A wire network of six cells at flux 3/8 per square

· · 1 ·
2 3 4 5
· 6 · ·

Equal digits mark the unit squares of one cell, and thin wires follow the cells' outlines. With f = 3/8 flux quanta per square, bound the lowest eigenvalue λ of (−i d/ds − a)², where a is the vector potential along a wire and junctions are Kirchhoff. In a superconductor, λ sets the Little–Parks shift of Tc.

Bounds are rounded outwards (lower ones down, upper ones up). Percentages come from the printed bounds.

From the picture's lower left corner, the junctions are at A(1, 2), B(2, 2), C(3, 2), D(1, 1), E(2, 1), F(3, 1). A ring of length P whose flux is δ from an integer costs at least (2πδ/P)². Share out each wire's kinetic energy among rings:

cells enclosed | wires | P | flux | level | share | share×level ≥
1 | BC BC′ | 4 | 3/8 | 9π²/256 | 1/2 | 0.173
2 | AD AD′ | 4 | 3/8 | 9π²/256 | 1/2 | 0.173
3 | AB AD BE DE | 4 | 3/8 | 9π²/256 | 1/2 | 0.173
4 | BC BE CF EF | 4 | 3/8 | 9π²/256 | 1/2 | 0.173
5 | CF CF′ | 4 | 3/8 | 9π²/256 | 1/2 | 0.173
6 | DE DE′ | 4 | 3/8 | 9π²/256 | 1/2 | 0.173
1, 2, 3, 4, 5, 6 | AB AD′ BC′ CF′ DE′ EF | 14 | 9/4 | π²/784 | 1/2 | 0.006

No wire's shares may exceed 1 in all, and each wire collects share×level from every ring through it. The phase θ is for later.

wire | cells beside it | ℓ | θ = 2πf∫x dy | share used | cost per probability
AB | 3 | 1 | 0 | 1 | 0.173 + 0.006 = 0.179
AD | 2, 3 | 1 | −3π/4 | 1 | 0.173 + 0.173 = 0.346
AD′ | 2 | 3 | 0 | 1 | 0.173 + 0.006 = 0.179
BC | 1, 4 | 1 | 0 | 1 | 0.173 + 0.173 = 0.346
BC′ | 1 | 3 | −3π/4 | 1 | 0.173 + 0.006 = 0.179
BE | 3, 4 | 1 | −3π/2 | 1 | 0.173 + 0.173 = 0.346
CF | 4, 5 | 1 | −9π/4 | 1 | 0.173 + 0.173 = 0.346
CF′ | 5 | 3 | −3π | 1 | 0.173 + 0.006 = 0.179
DE | 3, 6 | 1 | 0 | 1 | 0.173 + 0.173 = 0.346
DE′ | 6 | 3 | 3π/4 | 1 | 0.173 + 0.006 = 0.179
EF | 4 | 1 | 0 | 1 | 0.173 + 0.006 = 0.179

The cheapest wire bounds the whole, so λ ≥ 0.179, set by AB, AD′, BC′, CF′, DE′ and EF. From above, London's trial state has constant modulus. If its phase winds (0, 0, 0, 1, 0, 0) times around the cells, its loop currents 2πj obey Kirchhoff's equations, with lengths as resistances and winding − flux as the source:

4j₁ − j₄ = −3/8
4j₂ − j₃ = −3/8
−j₂ + 4j₃ − j₄ − j₆ = −3/8
−j₁ − j₃ + 4j₄ − j₅ = 1 − 3/8
−j₄ + 4j₅ = −3/8
−j₃ + 4j₆ = −3/8

Thus j = (−26, −46, −49, 31, −26, −46)/360, and Σj×(right side) = 367/1440. Times 4π², over the total length 19, this gives λ ≤ 0.5296. The windings (0, 0, 0, 1, 0, 1) give the next-lowest value, 0.5585.

Solving on each wire gives an exact count. The levels below k² number Σ⌊kℓ/π⌋ plus the negative pivots of the Hermitian matrix with diagonal Σ cot kℓ and off-diagonals −Σexp(iθ)/sin kℓ.

Here every kℓ is below π, so only the pivots count.

k | pivots, A to F | count
0.6635 | 2.11, 2.14, 1.05, 0.462, 0.205, 0.0039 | 0
0.6636 | 2.11, 2.14, 1.05, 0.460, 0.193, −0.0023 | 1

The count gives 0.44023 ≤ λ ≤ 0.44037. The rings reach 41% of that upper bound, and London's exceeds it by 20%.

The three methods at this and other fields:

flux f | rings' bound, best shares | λ | London's bound | windings
1/12 | 0.0276 | 0.0403 to 0.0404 | 0.0405 | (0, 0, 0, 0, 0, 0)
1/6 | 0.110 | 0.160 to 0.161 | 0.162 | (0, 0, 0, 0, 0, 0)
1/4 | 0.172 | 0.283 to 0.284 | 0.364 | (0, 0, 0, 0, 0, 0)
1/3 | 0.137 | 0.375 to 0.376 | 0.462 | (0, 0, 0, 1, 0, 0)
3/8 | 0.179 | 0.44023 to 0.44037 | 0.530 | (0, 0, 0, 1, 0, 0)
5/12 | 0.239 | 0.454 to 0.455 | 0.578 | (0, 0, 0, 1, 0, 1)
1/2 | 0.310 | 0.498 to 0.499 | 0.578 | (0, 1, 0, 1, 0, 1)